Two-photon Rabi model with a Kerr term: lowest level of a sector

A doublet (σz = ±1, σ₊ = σ₋† = |↑⟩⟨↓|) couples to an untruncated oscillator a. In units of a's quantum,
H = a†a + 0.5σz + 0.1a†²a² + 0.6(a² + a†²)(σ₊ + σ₋).
Enclose the lowest energy E among the states that H connects to |0,↑⟩ (no quanta).

Bounds are rounded outwards (lower ones down, upper ones up). Gaps, misses and percentage errors come from the printed numbers.

a²σ₋ annihilates |0,↑⟩, and a†²σ₋ and a†²σ₊ alternately generate |0,↑⟩, |2,↓⟩, |4,↑⟩, |6,↓⟩, |8,↑⟩, …. In this chain d(n) = ⟨n|H|n⟩ and β(n) = ⟨n−1|H|n⟩², counting sites from 0.
|4j,↑⟩: d(2j) = 4j + 0.5 + 0.1(4j)(4j−1) = 1.6j² + 3.6j + 0.5, β(2j) = 0.36(4j)(4j−1).
|4j+2,↓⟩: d(2j+1) = (4j+2) − 0.5 + 0.1(4j+2)(4j+1) = 1.6j² + 5.2j + 1.7, β(2j+1) = 0.36(4j+2)(4j+1).
Thus d = 0.5, 1.7, 5.7, 8.5, 14.1, 18.5, 25.7, 31.7, … and β = 0, 0.72, 4.32, 10.8, 20.16, 32.4, 47.52, 65.52, ….

For any weight q > 0, a link can lower the energy by at most qψ(n)² + (β/q)ψ(n−1)², by a completed square. So H ≥ diag R, with R(n) = d(n) − q(n) − β(n+1)/q(n+1) and q(0) = 0. The weights q(2j) = 0.9(4j) and q(2j+1) = 0.64(4j+2) give
R(2j) = 1.6j² + 3.6j + 0.5 − 0.9(4j) − 0.5625(4j+1) = 1.6j² − 2.25j − 0.0625,
R(2j+1) = 1.6j² + 5.2j + 1.7 − 0.64(4j+2) − 0.4(4j+3) = 1.6j² + 1.04j − 0.78.
So R = −0.0625, −0.78, −0.7125, 1.86, 1.8375, … and E ≥ R(1) = −0.78.

Now keep sites 0 to 6 exact. For the tail, q(2j) = 1.5(4j) and q(2j+1) = 1.5(4j+2) give
R(2j) = 1.6j² + 3.6j + 0.5 − 1.5(4j) − 0.24(4j+1) = 1.6j² − 3.36j + 0.26,
R(2j+1) = 1.6j² + 5.2j + 1.7 − 1.5(4j+2) − 0.24(4j+3) = 1.6j² − 1.76j − 2.02.
Beyond site 6, R(n) ≥ R(7) = 7.1 ≥ x = −0.245, so there the pivots of H − x, eliminated inwards by p(n) = d(n) − x − β(n+1)/p(n+1), are at least q(n). From q(7) = 21, rounding down:
p(6): 25.945 − 65.52/21 → 22.825
p(5): 18.745 − 47.52/22.825 → 16.663
p(4): 14.345 − 32.4/16.663 → 12.4
p(3): 8.745 − 20.16/12.4 → 7.119
p(2): 5.945 − 10.8/7.119 → 4.427
p(1): 1.945 − 4.32/4.427 → 0.969
p(0): 0.745 − 0.72/0.969 → 0.001
All are positive, so E ≥ −0.245. The state ψ = (50, −44, 21, −9, 3, −1) has Σψ² = 4968 and Σdψ² = 1250 + 3291.2 + 2513.7 + 688.5 + 126.9 + 18.5 = 7888.8, and the links subtract 2(2200√0.72 + 924√4.32 + 189√10.8 + 27√20.16 + 3√32.4) ≥ 9093.3, so ⟨H⟩ ≤ (7888.8 − 9093.3)/4968 ≤ −0.242.

The coupling lowers the level by S = d(0) − E ≈ 0.744. Each row is a separate certificate, whose pivots keep more digits than the worked ones.
last site kept | lower (pivots) | upper (chain cut there) | gap/S | time
1 | −2.18 (tail) | 0.07 | 3.0 | 3 ms
2 | −2.18 (tail) | −0.14 | 2.7 | 4 ms
4 | −0.2444 | −0.2399 | 0.0060 | 4 ms
5 | −0.24402 | −0.24335 | 9.0e-4 | 4 ms
7 | −0.2438359 | −0.2438297 | 8.3e-6 | 4 ms
9 | −0.243833366 | −0.243833341 | 3.4e-8 | 4 ms
(tail): set by the least R further out.

The bound −0.78 misses by 72% of S, of which 79% is ⟨R⟩ − R(1) and 21% the dropped squares. Uncertified, ⟨a†a⟩ ≈ 1.25 and ⟨σz⟩ ≈ 0.186.

Second-order perturbation theory about site 0 gives 0.5 − 0.72/1.2 ≈ −0.1000, which is too high by 19% of S. Fourth order adds (0.72/1.2²)(0.72/1.2 − 4.32/5.2) ≈ −0.1154, and the sum, −0.2154, is too high by 3.8% of S. Without the even links (rotating-wave approximation) the lowest level is in the pair |0,↑⟩, |2,↓⟩, at 1.1 − √(0.6² + 0.72) ≈ 0.0608, which is too high by 41% of S.

With the couplings scaled by λ, new round weights, and the miss and S taken from each row's upper bound:
λ | bound from the least R | E | its miss/S
0.25 | 0.45500 | [0.46204, 0.46205] | 19%
0.5 | 0.3200 | [0.3423, 0.3424] | 14%
1.5 | −2.80 | [−1.77, −1.76] | 46%
2 | −6.77 | [−4.99, −4.98] | 33%
3 | −20.50 | [−16.95, −16.94] | 20%